Branching on symmetry in a 2-RDM bound: 8 electrons in 6 orbitals of V(NH₂)N⁺ with its V–N2 bond stretched to 2.40 Å

V(NH₂)N⁺, linear at the metal, with its V–N2 bond stretched from 1.84 to 2.40 Å. Bond lengths in Å: N2–H4 1.02; V–N5 1.56. We keep 8 electrons in 6 localized RHF/def2-SVP orbitals, and freeze the other 30. Filled in the mean field: 1 = σ(N2–H4), 2 = sp(N2), 3 = π(V–N5), 4 = p(N2). Empty: 5 = π*(N2–V–N5), 6 = σ*(N2–H4).

H = Σ h_pq E_pq + ½ Σ (pq|rs)(E_pq E_rs − δ_qr E_ps), where E_pq = a_p†a_q + b_p†b_q, and a and b annihilate up and down electrons. Our bounds are for this finite model, defined by these rounded integrals, with h_pq = h_qp, (pq|rs) = (qp|rs) = (rs|pq) and all others zero. Repulsion integrals under 2 were replaced by their mean field. All energies are in millihartree.
h11 = −3808, h22 = −3647, h33 = −2327, h44 = −3238, h55 = −2424, h66 = −2730, h12 = −237, h16 = −492, h26 = −23, h34 = 70, h35 = −201, h45 = −367
(11|11) = 763, (11|22) = 464, (11|33) = 143, (11|44) = 481, (11|55) = 224, (11|66) = 675, (22|22) = 651, (22|33) = 193, (22|44) = 500, (22|55) = 285, (22|66) = 445, (33|33) = 521, (33|44) = 191, (33|55) = 459, (33|66) = 139, (44|44) = 500, (44|55) = 278, (44|66) = 445, (55|55) = 490, (55|66) = 213, (66|66) = 664
(12|12) = 24, (14|14) = 38, (15|15) = 7, (16|16) = 165, (24|24) = 60, (25|25) = 8, (26|26) = 27, (34|34) = 13, (35|35) = 150, (45|45) = 78, (46|46) = 19, (56|56) = 4
(11|12) = 30, (11|16) = 53, (11|26) = 38, (11|34) = −3, (11|35) = 32, (11|45) = 122, (22|12) = 26, (22|16) = 119, (22|26) = −14, (22|34) = −15, (22|35) = 54, (22|45) = 94, (33|16) = 12, (33|26) = −5, (33|34) = 3, (33|35) = −52, (33|45) = −89, (44|12) = 21, (44|16) = 108, (44|34) = −10, (44|35) = 46, (44|45) = 105, (55|12) = 4, (55|16) = 36, (55|26) = −6, (55|34) = −23, (55|35) = 39, (55|45) = −72, (66|12) = 17, (66|16) = 11, (66|26) = 30, (66|34) = −3, (66|35) = 30, (66|45) = 110
(12|16) = 18, (12|26) = 19, (12|45) = 8, (14|15) = 16, (14|24) = 24, (14|25) = 9, (14|46) = 21, (14|56) = 10, (15|24) = 11, (15|25) = 4, (15|46) = 10, (15|56) = 5, (16|26) = −9, (16|35) = 6, (16|45) = 40, (24|25) = 17, (24|46) = 12, (24|56) = 7, (25|46) = 5, (25|56) = 2, (26|35) = −2, (26|45) = 3, (34|35) = −42, (34|45) = 9, (35|45) = −11, (46|56) = 9

We want a narrow window on the energy E of the lowest singlet. Does symmetry help more than further positivity conditions? The variational 2-RDM (two-electron reduced density matrix) lower bound, or bootstrap, is a semidefinite program. Its unknowns are the one- and two-body moments (expectation values), and it minimizes ⟨H⟩ under conditions that the true state meets. The moments that it finds, the minimizer, need not be those of any state. They can be taken real, and averaged over spin rotations and the changes of orbitals' signs that leave H unchanged. We start with the sum rules ⟨N⟩ = 8, ⟨E_pq N⟩ = 8⟨E_pq⟩ and ⟨S²⟩ = 0, and with ⟨O†O⟩ ≥ 0 for every O that removes two electrons (the P condition), adds two (Q) or moves one (G). Our plan from the start is to branch on a symmetry. In the first step we compare that with some cheap conditions, and then we set a target for the gap. At each later step we try further conditions, going on to larger ones, up to a limit, if none gains much. We shortlist them by their results, and from that list keep the cheapest that meets the target, or else the cheapest that gains at least three quarters as much as the best.

For orbital 1, say, α1 = a1†a1, β1 = b1†b1, α1′ = 1 − α1, n1 = E11, m1 = 2 − n1, S1 is its spin, and z1, s1 and d1 project on zero, single and double occupation. A configuration lists the number of electrons in each orbital. The upper bound comes from a trial state, here the lowest singlet eigenvector, at −16049.279. Its main configurations, with their weights rounded down, are 222200 92.0%, 220220 4.1%, 222020 1.5%, 222110 0.76%, 022202 0.71%, 122111 0.29%. Numbers are computed in floating point unless they are called proved. Proved bounds are rounded outwards. Unproved energies and gains can be off by 1 in their last digit, as we round them so that they add up. Working uses the printed numbers, an expectation value given without working uses the unrounded moments, and a 0 may be a small number rounded.

Step 1. P, Q and G give −16051.691, which leaves a gap of 2.412. We show a few of the moments, rounded, in units of 10⁻⁴. We mostly pick ones that differ a lot from the trial state's, or that a test below depends on.
moment | meaning | trial state | minimizer
m4 | holes in p(N2) | 442 | 582
m4n6 | holes in p(N2) times electrons in σ*(N2–H4) | 45 | 261
n5n6 | electrons in π*(N2–V–N5) times electrons in σ*(N2–H4) | 58 | 362
S4·S5 | spin correlation of p(N2) and π*(N2–V–N5) | −74 | −130
S5·S6 | spin correlation of π*(N2–V–N5) and σ*(N2–H4) | −12 | −52
E54 | an electron from p(N2) to π*(N2–V–N5) | −1010 | −1025
E54² | a pair from p(N2) to π*(N2–V–N5) | −2421 | −2563
Against the trial state, the minimizer changes the terms of H that move no electrons by +5.09. Among the others, it saves most on moving an electron from p(N2) to π*(N2–V–N5) (−3.82).
With K = n5 + n6 electrons excited, ⟨K(K − 1)⟩/⟨K⟩ would be 1 for double excitations alone. It is 0.97 in the trial state and 1.23 in the minimizer, whose excitations come in larger bunches.

To find the numbered tests, we scan thousands of simple inequalities at the minimizer, and pick a few that it breaks, favouring short ones with a large estimated gain.

(1) An odd number of electrons in σ(N2–H4), π*(N2–V–N5) and σ*(N2–H4) leaves a net spin. With Y = m1 + n5 − n6 − 1 and T = S1 + S5 + S6, Y + 2Tz is odd, so its square is at least 1, and averaging over rotations gives 3Y² + 4T² ≥ 3.
⟨Y²⟩ = ⟨1 − m1 − n5 + 3 n6 + 2 z1 + 2 d5 + 2 d6 + 2 m1n5 − 2 m1n6 − 2 n5n6⟩ = 10000 − 203 − 1436 + 3(259) + 2(81) + 2(577) + 2(104) + 2(177) − 2(383) − 2(362) = 9526
⟨T²⟩ = ⟨¾ s1 + ¾ s5 + ¾ s6 + 2 S1·S5 + 2 S1·S6 + 2 S5·S6⟩ = ¾(41) + ¾(282) + ¾(51) + 2(−12) + 2(−17) + 2(−52) = 118.5
⟨3Y² + 4T² − 3⟩ = 3(9526) + 4(118.5) − 30000 = −948, which is impossible. The trial state gives 119.

Erdahl's T1 condition is ⟨O†O + OO†⟩ ≥ 0 for any sum O of products of three annihilators. The three-body terms cancel. T2 is like T1, but for products of a creator followed by two annihilators. T2′ extends T2 by letting each of its two squares add its own single annihilators, on any of the same orbitals, to O. Braces limit O to some orbitals. Three sets in braces give the orbitals for each of O's three factors. We can ask that a few orbitals have a positive reduced density matrix, with only the electron numbers and spins that the other orbitals can complete. Its higher moments are new unknowns, shared with any other condition on those orbitals.
A condition's cost is its number of Lagrange multipliers: one for an equation or inequality, and r(r + 1)/2 for each spin block with r rows, which makes 2034 for P, Q and G. Its least eigenvalue is that of its matrix at the current minimizer, in the moments' units, with a row for each distinct product of operators. Its gain is the rise in the bound when we add it and solve again. A density matrix has a row for each allowed state. Higher moments are chosen to make the least eigenvalue as large as possible, even where kept conditions share them.
To search for good orbitals for a type of condition, we estimate the gains of many choices, solve with up to three of the most promising, and list the best. Other candidates may just take the orbitals of a numbered test. In all we solve with 13 conditions, and list 6.
condition | cost | least eigenvalue | gain
T2′ on {5}†{1}{6} | 37 | −40 | 0.946
T2 on {4,6} | 39 | −20 | 0.069
(1) for every choice of orbitals | 60 | – | 0.946
density matrix of {1,5,6} | 91 | −4.3 | 1.199
T1 on {3,4,5,6} | 220 | −65 | 1.116
T2 on {1,4,5}†{1,6}{1,4,6} | 345 | −49 | 1.280

Now consider symmetry. Every term of H changes the number of electrons in {1,2,6} by an even amount, so an eigenstate can be taken to have a definite parity there, which is that of the number of singly occupied orbitals.
{1,2,6} is even in the trial state, which requires four inequalities. The minimizer does worst on s1 + s2 − s6 ≥ 0, with ⟨s1 + s2 − s6⟩ = 41 + 8 − 51 = −2, which shows that it mixes in the other parity.

We can add the density matrix of such a set with both parities, or branch: solve once with only its even states and once with only its odd ones, and take the lower of the two bounds.
orbitals | both parities | even | odd | gain
{1,2,6} | −16051.626 | −16051.084 | −15818.191 | 0.607
As planned, we branch on {1,2,6}, which gains less than the best of the conditions above, even though we put a low cap on their cost. The density matrix with both parities already gives 0.065 of that gain. Adding all of T1 instead would gain 1.816 at a cost of 2695. The odd branch is already above the trial state, so only the even one needs more work, and its gap is 1.805. We set a target of 0.3. From now on, a density matrix keeps only the states that can occur in that branch.

Step 2.
moment | meaning | trial state | minimizer
d6 | σ*(N2–H4) doubly occupied | 83 | 102
m4n6 | holes in p(N2) times electrons in σ*(N2–H4) | 45 | 228
n5n6 | electrons in π*(N2–V–N5) times electrons in σ*(N2–H4) | 58 | 319
S4·S6 | spin correlation of p(N2) and σ*(N2–H4) | 6 | 30
E54 | an electron from p(N2) to π*(N2–V–N5) | −1010 | −997
⟨K(K − 1)⟩/⟨K⟩ is 1.20, against 0.97 in the trial state.

The negative eigenvalues of the whole T1 matrix, over spin orbitals, add up to −437 in those units, with most weight on products of the orbitals 455 (22%), 355 (22%), 146 (18%) and 136 (5%). Those of T2 add up to −2776, led by 5†16 (8%), 5†46 (7%), 5†36 (5%) and 4†35 (5%).

(2) The spin of σ*(N2–H4) can't pair fully with σ(N2–H4) and π*(N2–V–N5) at once. They have spin j ≤ 1, and its product with a spin ½ is at least −(j + 1)/2. So S6·(S1 + S5) ≥ −s6.
⟨s6 + S1·S6 + S5·S6⟩ = 44 + (−18) + (−41) = −15, which is impossible. The trial state gives 2.3.

(3) The spin of p(N2) can couple to σ*(N2–H4) only while that holds one electron, and S4·S6 is −¾ in a singlet and ¼ in a triplet. So S4·S6 ≤ ¼ s6.
⟨¼ s6 − S4·S6⟩ = ¼(44) − 30 = −19, which is impossible. The trial state gives 2.

Doublet or quartet limits O to that spin.
We solve with 16 conditions, and list 8.
condition | cost | least eigenvalue | gain
(3) alone | 1 | – | 0.140
quartet T2 on {4,5}†{6}{1,2} | 10 | −40 | 0.664
(3) for every choice of orbitals | 30 | – | 0.140
T2 on {4,6} | 39 | −18 | 0.074
density matrix of {1,5,6} | 80 | −3.7 | 0.695
T2 on {4,5,6}†{6}{1,4} | 99 | −41 | 0.757
T1 on {3,4,5,6} | 220 | −56 | 0.661
T2 on {1,4,5}†{1,6}{1,4,6} | 345 | −42 | 0.806
We keep quartet T2 on {4,5}†{6}{1,2}, and the gap falls to 1.141.

Step 3.
moment | meaning | trial state | minimizer
d6 | σ*(N2–H4) doubly occupied | 83 | 92
m1m4 | holes in σ(N2–H4) times holes in p(N2) | 39 | 86
m1n5 | holes in σ(N2–H4) times electrons in π*(N2–V–N5) | 56 | 122
n5n6 | electrons in π*(N2–V–N5) times electrons in σ*(N2–H4) | 58 | 132
E51E64 | electrons from σ(N2–H4) to π*(N2–V–N5) and from p(N2) to σ*(N2–H4) | 99 | −82

The negative eigenvalues of T1 add up to −121, led by 156 (22%), 146 (18%), 456 (11%) and 166 (11%). Those of T2 add up to −1298, led by 4†45 (5%), 6†16 (4%), 4†46 (4%) and 5†16 (4%).

(4) W = S1·S6 − S4·S6 vanishes unless σ*(N2–H4) has an unpaired electron. If only orbital 1 has one too, W ≥ −¾, and if only 4 has, W ≥ −¼. If both have, W is 0 in the quartet and ±½√3 in the doublets. So, rounding down, W ≥ −⅞ s6.
⟨⅞ s6 + S1·S6 − S4·S6⟩ = ⅞(27) + (−19) − 12 ≈ −7.4, which is impossible. The trial state gives 3.2.

(5) This tests the amplitude for moving a pair from p(N2) to σ*(N2–H4) with the T2′ operators u = E46a1, v = a1E15, w = E65a6 and x = E64a1, writing (u,v) for ⟨u†v + vu†⟩.
(u,u) = ⟨m1 − ½ m1m4 − ½ m1n6 + ½ m4n6 − 2 S4·S6⟩ = 197 − ½(86) − ½(369) + ½(97) − 2(12) = −6, which is already impossible
(v,v) = ⟨m1 − z1 − 2 S1·S5⟩ = 197 − 83 − 2(13) = 88
(w,w) = ⟨n6 − d6 − 2 S5·S6⟩ = 211 − 92 − 2(−16) = 151
(x,x) = ⟨2 − m1 − m4 − n6 + ½ m1m4 + ½ m1n6 + ½ m4n6 − 2 S4·S6⟩ = 20000 − 197 − 463 − 211 + ½(86) + ½(369) + ½(97) − 2(12) = 19381
(u,v) = ⟨E64E15⟩ = −13
(u,w) = ⟨−½ E14E65⟩ = −½(−14) = 7
(u,x) = ⟨E64²⟩ = −443
(v,w) = ⟨−¼ m1n6 + S1·S6⟩ = −¼(369) + (−19) ≈ −111
(v,x) = ⟨E51E64⟩ = −82
(w,x) = ⟨½ E61E54⟩ = ½(−968) = −484
For O = 20u + 14v + 10w + x, (O,O) = 400(−6) + 196(88) + 100(151) + 19381 + 560(−13) + 400(7) + 40(−443) + 280(−111) + 28(−82) + 20(−484) = −15927, which is impossible. The trial state gives 12139. Mixing in 15927/28066 ≈ 57% of the trial state would repair it, so alone it can close at most that much of the gap.

We solve with 16 conditions, and list 8.
condition | cost | least eigenvalue | gain
(5) alone | 1 | – | 0.124
(5) with any coefficients | 10 | −25 | 0.168
T2 on {4,6} | 39 | −2.8 | 0.004
density matrix of {1,4,6} | 80 | −1.4 | 0.334
(4) for every choice of orbitals | 120 | – | 0.056
T1 on {1,2,4,6} | 220 | −5.4 | 0.152
T2 on {1,4,5,6}†{6}{1,4,6} | 246 | −12 | 0.320
T2 on {1,4,5}†{1,6}{1,4,6} | 345 | −14 | 0.235
The last addition has cut the gain of T2 on {4,6} from 0.074 to 0.004. We keep the density matrix of {1,4,6}, and the gap falls to 0.807.

Step 4. The unit is now 10⁻⁵.
moment | meaning | trial state | minimizer
d6 | σ*(N2–H4) doubly occupied | 834 | 898
m1n5 | holes in σ(N2–H4) times electrons in π*(N2–V–N5) | 563 | 2117
n5n6 | electrons in π*(N2–V–N5) times electrons in σ*(N2–H4) | 583 | 2335
E61² | a pair from σ(N2–H4) to σ*(N2–H4) | −17376 | −17647
E41E65 | electrons from σ(N2–H4) to p(N2) and from π*(N2–V–N5) to σ*(N2–H4) | −1786 | −1937
Against the trial state, the minimizer changes the terms of H that move no electrons by +1.27. Among the others, it saves most on moving a pair from σ(N2–H4) to σ*(N2–H4) (−0.45), then two electrons from σ(N2–H4) and p(N2) to π*(N2–V–N5) and σ*(N2–H4) (−0.44), then a pair from p(N2) to σ*(N2–H4) (−0.32).
⟨K(K − 1)⟩/⟨K⟩ is 1.20, against 0.97 in the trial state.

The negative eigenvalues of T1 add up to −889, led by 146 (18%), 136 (12%), 155 (12%) and 156 (10%). Those of T2 add up to −14292, led by 5†36 (5%), 5†46 (5%), 3†15 (5%) and 4†15 (5%).

(6) This tests the amplitude for moving two electrons from σ(N2–H4) and π*(N2–V–N5) to p(N2) and σ*(N2–H4) with the T2 operators u = b6†a1a6, v = b1†a1a2, w = b5†a4a6 and x = b5†a5a6.
(u,u) = ⟨α1α6β6′ + α1′α6′β6⟩ = ⟨½ n6 − d6 + ⅔ S1·S6⟩ = 24
(v,v) = ⟨α1β1′α2 + α1′β1α2′⟩ = ⟨½ m1 − z1 + ⅔ S1·S2⟩ = 162
(w,w) = ⟨α4β5′α6 + α4′β5α6′⟩ = ⟨½ n6 + ¼ m4n5 − ¼ m4n6 − ¼ n5n6 + ⅓ S4·S5 + ⅓ S4·S6 + ⅓ S5·S6⟩ = 1933
(x,x) = ⟨α5β5′α6 + α5′β5α6′⟩ = ⟨½ n5 − d5 + ⅔ S5·S6⟩ = 550
(u,v) = ⟨−a2†b6†b1a6⟩ = ⟨−⅙ E21n6 − ⅓ E61E26⟩ = 29
(u,w) = ⟨−a4†b6†b5a1⟩ = ⟨−⅓ E41E65 − ⅙ E61E45⟩ = 288
(u,x) = ⟨−a5†b6†b5a1⟩ = ⟨−⅙ E61n5 − ⅓ E51E65⟩ = −75
(v,w) = 0
(v,x) = 0
(w,x) = ⟨−a5†a4β5 + a5†a4α6⟩ = ⟨−½ E54n5 + ⅙ E54n6 − ⅙ E64E56⟩ = −877
For O = 5u − v − w − x, (O,O) = 25(24) + 162 + 1933 + 550 − 10(29) − 10(288) − 10(−75) + 2(0) + 2(0) + 2(−877) = −929, which is impossible. The trial state gives 279. So alone it can close at most 929/1208 ≈ 77% of the gap.

A triangle inequality says that the probabilities of an occupation pattern on three spin orbitals and of its opposite have a nonnegative sum.
We solve with 21 conditions, and list 11.
condition | cost | least eigenvalue | gain
(6) alone | 1 | – | 0.077
(6) with any coefficients | 10 | −37 | 0.099
T2 on {1,2} | 39 | 11 | 0.000
quartet T2 on {3,4,5,6}†{1,6}{4,6} | 78 | −66 | 0.128
density matrix of {3,5,6} | 80 | −31 | 0.038
T2 on {3,4,5}†{4}{1,2,6} | 216 | −154 | 0.131
T1 on {1,3,4,5} | 220 | −25 | 0.029
T2 on {1,4,5,6}†{6}{1,4,6} | 246 | −30 | 0.066
all triangle inequalities | 440 | 12 | 0.000
quartet T2 on {1,2,3,4,5,6}†{1,5,6}{4,5,6} | 666 | −168 | 0.317
T1 on {1,4,6}{1,2,5,6}{2,4,5,6} | 796 | −58 | 0.137
We keep quartet T2 on {1,2,3,4,5,6}†{1,5,6}{4,5,6}, and the gap falls to 0.490.

Step 5. The unit is now 10⁻⁴.
moment | meaning | trial state | minimizer
m2n6 | holes in sp(N2) times electrons in σ*(N2–H4) | 16 | 26
m3n6 | holes in π(V–N5) times electrons in σ*(N2–H4) | 18 | 32
n5n6 | electrons in π*(N2–V–N5) times electrons in σ*(N2–H4) | 58 | 87
E54 | an electron from p(N2) to π*(N2–V–N5) | −1010 | −1022
E61E54 | electrons from σ(N2–H4) to σ*(N2–H4) and from p(N2) to π*(N2–V–N5) | −931 | −962

The negative eigenvalues of T1 add up to −15, led by 355 (33%), 455 (22%), 266 (15%) and 166 (14%). Those of T2 add up to −306, led by 5†16 (4%), 4†25 (4%), 1†16 (4%) and 4†45 (3%).

(7) An odd number of electrons in σ(N2–H4), sp(N2), π*(N2–V–N5) and σ*(N2–H4) leaves a net spin. With Y = m1 + m2 + n5 − n6 − 1 and T = S1 + S2 + S5 + S6, Y + 2Tz is odd, so 3Y² + 4T² ≥ 3.
⟨Y²⟩ = ⟨1 − m1 − m2 − n5 + 3 n6 + 2 z1 + 2 z2 + 2 d5 + 2 d6 + 2 m1m2 + 2 m1n5 − 2 m1n6 + 2 m2n5 − 2 m2n6 − 2 n5n6⟩ = 9868
⟨T²⟩ = ⟨¾ s1 + ¾ s2 + ¾ s5 + ¾ s6 + 2 S1·S2 + 2 S1·S5 + 2 S1·S6 + 2 S2·S5 + 2 S2·S6 + 2 S5·S6⟩ = 93
⟨3Y² + 4T² − 3⟩ = 3(9868) + 4(93) − 30000 = −24, which is impossible. The trial state gives 28.9. So alone it can close at most 24/52.9 ≈ 45% of the gap.

We solve with 12 conditions, and list 6.
condition | cost | least eigenvalue | gain
(7) alone | 1 | – | 0.028
density matrix of {3,4,5,6} | 159 | −0.78 | 0.179
T1 on {2,3,4,5} | 220 | −2.6 | 0.036
T2 on {3,4,5} | 423 | −0.87 | 0.009
T1 on {1,4,6}{1,2,5,6}{2,4,5,6} | 796 | −1.1 | 0.038
quartet T2 on {1,4,5,6}†{1,4,5,6}{2,4,5,6} | 820 | −1.9 | 0.093
We keep the density matrix of {3,4,5,6}, and the gap falls to 0.311.

Step 6.
moment | meaning | trial state | minimizer
m4 | holes in p(N2) | 442 | 451
n6 | electrons in σ*(N2–H4) | 201 | 207
S4·S5 | spin correlation of p(N2) and π*(N2–V–N5) | −74 | −78
E54 | an electron from p(N2) to π*(N2–V–N5) | −1010 | −1030
E61E54 | electrons from σ(N2–H4) to σ*(N2–H4) and from p(N2) to π*(N2–V–N5) | −931 | −965

The negative eigenvalues of T1 add up to −6, led by 156 (25%), 455 (22%), 166 (22%) and 456 (5%). Those of T2 add up to −215, led by 5†16 (4%), 1†16 (4%), 4†45 (3%) and 6†16 (3%).

We solve with 14 conditions, and list 6.
condition | cost | least eigenvalue | gain
density matrix of {1,2,4} | 80 | −0.08 | 0.039
T1 on {1,2,3,4} | 220 | 9242 | 0.000
T2 on {1,2,4} | 423 | −0.02 | 0.000
T2 on {1,2,6}†{3,4,5}{3,4,5} | 423 | −1.4 | 0.018
all triangle inequalities | 440 | 0.62 | 0.000
quartet T2 on {1,4,5,6}†{1,4,5,6}{2,4,5,6} | 820 | −0.64 | 0.041
We keep the density matrix of {1,2,4}, and the gap falls to 0.272.

That meets the target. Without branching, the same additions and the density matrix of {1,2,6} with both parities would leave 0.334. For comparison, the even branch would leave 0.570 with all of T1 at a cost of 2695, or 0.045 with all of T2′ at a cost of 30201.

For the conditions that we kept, the Lagrange multipliers write H as a constant plus terms with nonnegative expectation values (a sum-of-squares certificate, too long to print). Rounding them and the trial state, checking in exact arithmetic and rounding the result outwards proves that the odd branch is at least −15818.192, and that −16049.552 ≤ E ≤ −16049.279.
Evaluating the certificate in the trial state shows where the remaining gap is, rounded so as to add up: 0.035 in Q, 0.163 in G, 0.003 in the density matrix of {1,2,6}, 0.006 in the density matrix of {1,4,6}, 0.042 in quartet T2 on {1,2,3,4,5,6}†{1,5,6}{4,5,6}, 0.010 in the density matrix of {3,4,5,6} and 0.013 in the density matrix of {1,2,4}. The other conditions have under 0.001 each.